Combining N-representability conditions on a budget: 8 electrons in 7 orbitals of propargyl alcohol with its C2–C3 bond stretched to 3.75 Å

Propargyl alcohol (C₃H₄O, SMILES C#CCO, with its heavy atoms numbered from the left), with its C2–C3 bond stretched from 1.45 to 3.75 Å. Bond lengths in Å: C1–C2 1.20. We keep 8 electrons in 7 localized RHF/cc-pVDZ orbitals, and freeze the other 22. Filled in the mean field: 1 = σ(C2–C3), 2 = p(O), 3 = π(C1–C2), 4 = π′(C1–C2). Empty: 5 = π*(C1–C2), 6 = π*′(C1–C2), 7 = σ*(C2–C3).

H = Σ h_pq E_pq + ½ Σ (pq|rs)(E_pq E_rs − δ_qr E_ps), where E_pq = a_p†a_q + b_p†b_q, and a and b annihilate up and down electrons. Our bounds are for this finite model, defined by these rounded integrals, with h_pq = h_qp, (pq|rs) = (qp|rs) = (rs|pq) and all others zero. Repulsion integrals under 4 were replaced by their mean field. All energies are in millihartree.
h11 = −2448, h22 = −2123, h33 = −2477, h44 = −2477, h55 = −2217, h66 = −2217, h77 = −1779, h12 = −37, h14 = 7, h17 = −310, h23 = 2, h24 = −2, h27 = 34, h35 = 179, h37 = −12, h46 = 180, h47 = 15, h57 = −1
(11|11) = 482, (11|22) = 166, (11|33) = 333, (11|44) = 333, (11|55) = 385, (11|66) = 385, (11|77) = 276, (22|22) = 723, (22|33) = 106, (22|44) = 106, (22|55) = 110, (22|66) = 110, (22|77) = 359, (33|33) = 473, (33|44) = 433, (33|55) = 478, (33|66) = 444, (33|77) = 165, (44|44) = 473, (44|55) = 444, (44|66) = 478, (44|77) = 165, (55|55) = 518, (55|66) = 477, (55|77) = 180, (66|66) = 518, (66|77) = 180, (77|77) = 492
(12|12) = 4, (13|13) = 21, (14|14) = 21, (15|15) = 43, (16|16) = 43, (17|17) = 93, (27|27) = 46, (34|34) = 20, (35|35) = 130, (36|36) = 13, (45|45) = 13, (46|46) = 130, (56|56) = 20, (57|57) = 7, (67|67) = 7
(11|12) = 12, (11|17) = 105, (11|27) = 22, (11|35) = −104, (11|46) = −104, (22|12) = 8, (22|14) = −4, (22|17) = −67, (22|27) = −106, (22|35) = −13, (22|46) = −13, (33|12) = 12, (33|17) = 86, (33|27) = 11, (33|35) = 9, (33|37) = 4, (33|46) = 8, (33|47) = −5, (44|12) = 12, (44|17) = 86, (44|27) = 11, (44|35) = 8, (44|37) = 4, (44|46) = 9, (44|47) = −5, (55|12) = 14, (55|17) = 106, (55|27) = 13, (55|35) = −13, (55|37) = 4, (55|46) = −10, (55|47) = −5, (66|12) = 14, (66|17) = 106, (66|27) = 13, (66|35) = −10, (66|37) = 4, (66|46) = −13, (66|47) = −5, (77|12) = −19, (77|17) = −86, (77|27) = 34, (77|35) = −34, (77|37) = −4, (77|46) = −34, (77|47) = 5
(12|17) = 15, (12|27) = −9, (12|35) = −4, (12|46) = −4, (13|15) = −28, (13|37) = 7, (13|57) = −11, (14|16) = −28, (14|47) = 7, (14|67) = −11, (15|37) = −10, (15|57) = 17, (16|47) = −10, (16|67) = 17, (17|27) = −9, (17|35) = −35, (17|46) = −35, (34|56) = 17, (35|46) = 104, (36|45) = 13, (37|57) = −4, (47|67) = −4

What is the best lower bound on the energy E of the lowest singlet that we can find, if the conditions that we add to P, Q and G may cost 1500 in all? The variational 2-RDM (two-electron reduced density matrix) lower bound, or bootstrap, is a semidefinite program. Its unknowns are the one- and two-body moments (expectation values), and it minimizes ⟨H⟩ under conditions that the true state meets. The moments that it finds, the minimizer, need not be those of any state. They can be taken real, and averaged over spin rotations. We start with the sum rules ⟨N⟩ = 8, ⟨E_pq N⟩ = 8⟨E_pq⟩ and ⟨S²⟩ = 0, and with ⟨O†O⟩ ≥ 0 for every O that removes two electrons (the P condition), adds two (Q) or moves one (G).

For orbital 1, say, α1 = a1†a1, β1 = b1†b1, α1′ = 1 − α1, n1 = E11, m1 = 2 − n1, S1 is its spin, and s1 and d1 project on single and double occupation. A configuration lists the number of electrons in each orbital. The upper bound comes from a truncated configuration-interaction (CI) trial state, here multireference CISD (up to two electrons moved from 2222000, 1222001 or 0222002), at −11212.658. Its main configurations, with their weights rounded down, are 2222000 86.1%, 1222001 4.0%, 0222002 3.1%, 2211110 1.6%, 2220020 1.2%, 2202200 1.2%. We build several such states with the help of full CI, which is affordable here, and pick one with a small error. Full CI also guides the search, by showing how much is left to gain. Numbers are computed in floating point unless they are called proved. Proved bounds are rounded outwards. Unproved energies and gains can be off by 1 in their last digit, as we round them so that they add up. Working uses the printed numbers, an expectation value given without working uses the unrounded moments, and a 0 may be a small number rounded.

P, Q and G give −11229.570, which leaves a gap of 16.912. We show a few of the moments, rounded, in units of 10⁻⁴. We mostly pick ones that differ a lot from the trial state's, or that a test below depends on.
moment | meaning | trial state | minimizer
d6 | π*′(C1–C2) doubly occupied | 149 | 282
n7 | electrons in σ*(C2–C3) | 1301 | 1798
m1n5 | holes in σ(C2–C3) times electrons in π*(C1–C2) | 174 | 824
m1n7 | holes in σ(C2–C3) times electrons in σ*(C2–C3) | 1974 | 2435
m3n5 | holes in π(C1–C2) times electrons in π*(C1–C2) | 822 | 1307
S3·S6 | spin correlation of π(C1–C2) and π*′(C1–C2) | 39 | 89
E53E64 | electrons from π(C1–C2) to π*(C1–C2) and from π′(C1–C2) to π*′(C1–C2) | −2423 | −3133
Against the trial state, the minimizer changes the terms of H that move no electrons by +26.20. Among the others, it saves most on moving two electrons from π(C1–C2) and π′(C1–C2) to π*(C1–C2) and π*′(C1–C2) (−14.74), then an electron from σ(C2–C3) to σ*(C2–C3) (−6.71), then a pair from π′(C1–C2) to π*′(C1–C2) (−6.01).
With K = n5 + n6 + n7 electrons excited, ⟨K(K − 1)⟩/⟨K⟩ would be 1 for double excitations alone. It is 0.93 in the trial state and 1.75 in the minimizer, whose excitations come in larger bunches.

Erdahl's T1 condition is ⟨O†O + OO†⟩ ≥ 0 for any sum O of products of three annihilators. The three-body terms cancel. T2 is like T1, but for products of a creator followed by two annihilators. The negative eigenvalues of the whole T1 matrix, over spin orbitals, add up to −3930 in those units, with most weight on products of the orbitals 157 (8%), 167 (8%), 177 (7%) and 146 (7%). Those of T2 add up to −18522, led by 1†17 (4%), 7†46 (3%), 7†35 (3%) and 4†17 (3%).

To find the numbered tests, we scan thousands of simple inequalities at the minimizer, and pick a few that it breaks, favouring short ones with a large estimated gain.

(1) The spin of π(C1–C2) can couple to π*′(C1–C2) only while that holds one electron, and S3·S6 is −¾ in a singlet and ¼ in a triplet. So S3·S6 ≤ ¼ s6.
⟨¼ s6 − S3·S6⟩ = ¼(226) − 89 = −32.5, which is impossible. The trial state gives 26.8.

(2) X = α7 + β7 − α1′ − α2′ − β2′ takes integer values, so X(X − 1) ≥ 0.
⟨½X(X − 1)⟩ = ⟨α1′ + α2′ + β2′ + α1′α2′ + α1′β2′ − α1′α7 − α1′β7 + α2′β2′ − α2′α7 − β2′α7 − α2′β7 − β2′β7 + α7β7⟩ = 766 + 68 + 68 + 12 + 43 − 743 − 475 + 15 − 68 − 64 − 64 − 68 + 427 = −83, which is impossible. The trial state gives 14.2.

(3) This tests the amplitude for moving a pair from π*(C1–C2) to π*′(C1–C2) with the T2 operators u = a6†a3a5, v = b6†b3a5 and w = b5†a3b6, writing (u,v) for ⟨u†v + vu†⟩.
(u,u) = ⟨α3α5α6′ + α3′α5′α6⟩ = ⟨α5 − α3′α5 + α3′α6 − α5α6⟩ = 393 − 375 + 73 − 104 = −13, which is already impossible
(v,v) = ⟨β3α5β6′ + β3′α5′β6⟩ = ⟨α5 − β3′α5 + β3′β6 − α5β6⟩ = 393 − 278 + 73 − 149 = 39
(w,w) = ⟨α3β5′β6 + α3′β5β6′⟩ = ⟨β6 + α3′β5 − α3′β6 − β5β6⟩ = 394 + 278 − 133 − 104 = 435
(u,v) = ⟨a3†b6†b3a6⟩ = −59
(u,w) = ⟨a6†b6†b5a5⟩ = 88
(v,w) = 0
For O = 4u + 2v − w, (O,O) = 16(−13) + 4(39) + 435 + 16(−59) − 8(88) − 4(0) = −1265, which is impossible. The trial state gives 616.

(4) X = α7 + β7 − β1′ − β2′ takes integer values, so X(X − 1) ≥ 0.
⟨½X(X − 1)⟩ = ⟨β1′ + β2′ + β1′β2′ − β1′α7 − β1′β7 − β2′α7 − β2′β7 + α7β7⟩ = 766 + 68 + 12 − 475 − 743 − 64 − 68 + 427 = −77, which is impossible. The trial state gives 14.2.

T2′ extends T2 by letting each of its two squares add its own single annihilators, on any of the same orbitals, to O. Braces limit O to some orbitals. Three sets in braces give the orbitals for each of O's three factors. Doublet or quartet limits O to that spin. We can ask that a few orbitals have a positive reduced density matrix, with only the electron numbers and spins that the other orbitals can complete. Its higher moments are new unknowns, shared with any other condition on those orbitals.
A condition's cost is its number of Lagrange multipliers: one for an equation or inequality, and r(r + 1)/2 for each spin block with r rows, which makes 3724 for P, Q and G. Its least eigenvalue is that of its matrix at the current minimizer, in the moments' units, with a row for each distinct product of operators. Its gain is the rise in the bound when we add it and solve again. A density matrix has a row for each allowed state. Higher moments are chosen to make the least eigenvalue as large as possible, even where kept conditions share them.
These are the candidates, each tried on its own. Some come from the tests. The others are of types drawn at random, with any orbitals picked from many choices for a large estimated gain, at this minimizer or at the one with another candidate added.
condition | cost | least eigenvalue | gain
(a) (1) for every choice of orbitals | 42 | – | 0.178
(b) T2′ on {3,6} | 81 | −49 | 0.045
(c) (4) for every choice of orbitals | 105 | – | 0.571
(d) quartet T2 on {1,4,6,7} | 300 | −137 | 2.553
(e) T2 on {4,6,7} | 423 | −84 | 0.239
(f) T2′ on {1,5,7}†{1,5}{3,5} | 480 | −112 | 1.416
(g) T1 on {1,3}{3,5,7}{1,2,5,7} | 480 | −134 | 2.511
(h) density matrix of {1,4,6,7} | 902 | −4.5 | 4.128

Do the gains add? We try some pairs.
conditions | cost | sum of their gains | gain together
(a) and (d) | 342 | 2.731 | 2.614
(b) and (c) | 186 | 0.616 | 0.618
(b) and (d) | 381 | 2.598 | 2.556
(b) and (e) | 504 | 0.284 | 0.302
(b) and (h) | 983 | 4.173 | 4.128
(c) and (d) | 405 | 3.124 | 3.124
(c) and (h) | 1007 | 4.699 | 4.461
(d) and (g) | 780 | 5.064 | 5.667
(d) and (h) | 1202 | 6.681 | 4.128
(e) and (f) | 903 | 1.655 | 2.121
(e) and (g) | 903 | 2.750 | 3.310
(e) and (h) | 1325 | 4.367 | 4.128
Of these pairs, (d) and (h) overlap most, by 2.553. (d) and (g) help each other most, by 0.603.

These are all the combinations that fit the budget and leave no room for another candidate.
conditions | cost | sum of their gains | gain together
(a), (b), (c), (d), (e) and (f) | 1431 | 5.002 | 4.805
(a), (b), (c), (d), (e) and (g) | 1431 | 6.097 | 5.798
(a), (b), (c), (d), (f) and (g) | 1488 | 7.274 | 5.907
(a), (b), (c), (d) and (h) | 1430 | 7.475 | 4.634
(a), (b), (e) and (h) | 1448 | 4.590 | 4.308
(a), (c), (e) and (h) | 1472 | 5.116 | 4.634
(a), (e), (f) and (g) | 1425 | 4.344 | 3.651
(a), (f) and (h) | 1424 | 5.722 | 6.682
(a), (g) and (h) | 1424 | 6.817 | 7.268
(b), (e), (f) and (g) | 1464 | 4.211 | 3.556
(b), (f) and (h) | 1463 | 5.589 | 6.681
(b), (g) and (h) | 1463 | 6.684 | 7.253
(c), (e), (f) and (g) | 1488 | 4.737 | 3.573
(c), (f) and (h) | 1487 | 6.115 | 6.686
(c), (g) and (h) | 1487 | 7.210 | 7.288
We keep (c), (g) and (h). Adding up the separate gains would have chosen (a), (b), (c), (d) and (h), and lost 2.654.

The gap is now 9.624. What is still wrong with the minimizer?
moment | meaning | trial state | minimizer
n6 | electrons in π*′(C1–C2) | 563 | 743
m3n5 | holes in π(C1–C2) times electrons in π*(C1–C2) | 822 | 1074
m4n6 | holes in π′(C1–C2) times electrons in π*′(C1–C2) | 824 | 1059
n5n7 | electrons in π*(C1–C2) times electrons in σ*(C2–C3) | 146 | 461
E53E64 | electrons from π(C1–C2) to π*(C1–C2) and from π′(C1–C2) to π*′(C1–C2) | −2423 | −2895
Against the trial state, the minimizer changes the terms of H that move no electrons by +17.36. Among the others, it saves most on moving two electrons from π(C1–C2) and π′(C1–C2) to π*(C1–C2) and π*′(C1–C2) (−9.67), then a pair from π′(C1–C2) to π*′(C1–C2) (−4.24), then a pair from π(C1–C2) to π*(C1–C2) (−4.07).
⟨K(K − 1)⟩/⟨K⟩ is 1.24, against 0.93 in the trial state.

The negative eigenvalues of T1 add up to −1049, led by 345 (8%), 177 (7%), 456 (6%) and 146 (6%). Those of T2 add up to −5650, led by 7†35 (3%), 5†35 (3%), 1†35 (3%) and 5†17 (3%).

(5) This tests the amplitude for moving two electrons from π(C1–C2) and π*(C1–C2) to π′(C1–C2) and π*′(C1–C2) with the T2 operators u = b7†a3a5, v = b7†a4a6 and w = b5†a3a7.
(u,u) = ⟨α3α5β7′ + α3′α5′β7⟩ = ⟨α5 − α3′α5 + α3′β7 − α5β7⟩ = 367 − 320 + 100 − 148 = −1, which is already impossible
(v,v) = ⟨α4α6β7′ + α4′α6′β7⟩ = ⟨α6 − α4′α6 + α4′β7 − α6β7⟩ = 371 − 319 + 64 − 82 = 34
(w,w) = ⟨α3β5′α7 + α3′β5α7′⟩ = ⟨α7 + α3′β5 − α3′α7 − β5α7⟩ = 723 + 217 − 92 − 148 = 700
(u,v) = ⟨a4†a6†a5a3⟩ = −26
(u,w) = ⟨−a7†b7†b5a5⟩ = −92
(v,w) = 0
For O = 8u + 4v + w, (O,O) = 64(−1) + 16(34) + 700 + 64(−26) + 16(−92) + 8(0) = −1956, which is impossible. The trial state gives 817.

(6) This tests the amplitude for moving two electrons from π(C1–C2) and π*(C1–C2) to π′(C1–C2) and π*′(C1–C2) with the T1 operators u = a1a4a6 and v = a1a3a5.
(u,u) = ⟨α1α4α6 + α1′α4′α6′⟩ = ⟨α6 + α1′α4′ − α1′α6 − α4′α6⟩ = 371 + 17 − 68 − 319 = 1
(v,v) = ⟨α1α3α5 + α1′α3′α5′⟩ = ⟨α5 + α1′α3′ − α1′α5 − α3′α5⟩ = 367 + 71 − 86 − 320 = 32
(u,v) = ⟨a4†a6†a5a3⟩ = −26
For O = 2u + v, (O,O) = 4(1) + 32 + 4(−26) = −68, which is impossible. The trial state gives 15.3.

Leaving out each addition in turn would lose 0.035, 2.827 and 4.420. For comparison, P, Q and G would leave 7.085 with all of T1 at a cost of 6958, or 4.791 with all of T2′ at a cost of 74781.

For the conditions that we kept, the Lagrange multipliers write H as a constant plus terms with nonnegative expectation values (a sum-of-squares certificate, too long to print). Rounding them and the trial state, checking in exact arithmetic and rounding the result outwards proves −11222.282 ≤ E ≤ −11212.657.
Evaluating the certificate in the trial state shows where the remaining gap is, rounded so as to add up: 0.567 in P, 1.401 in Q, 6.338 in G, 0.183 in (4) for every choice of orbitals, 0.582 in T1 on {1,3}{3,5,7}{1,2,5,7} and 0.553 in the density matrix of {1,4,6,7}. Full CI gives −11216.474, so 3.816 of the gap is the trial state's own error.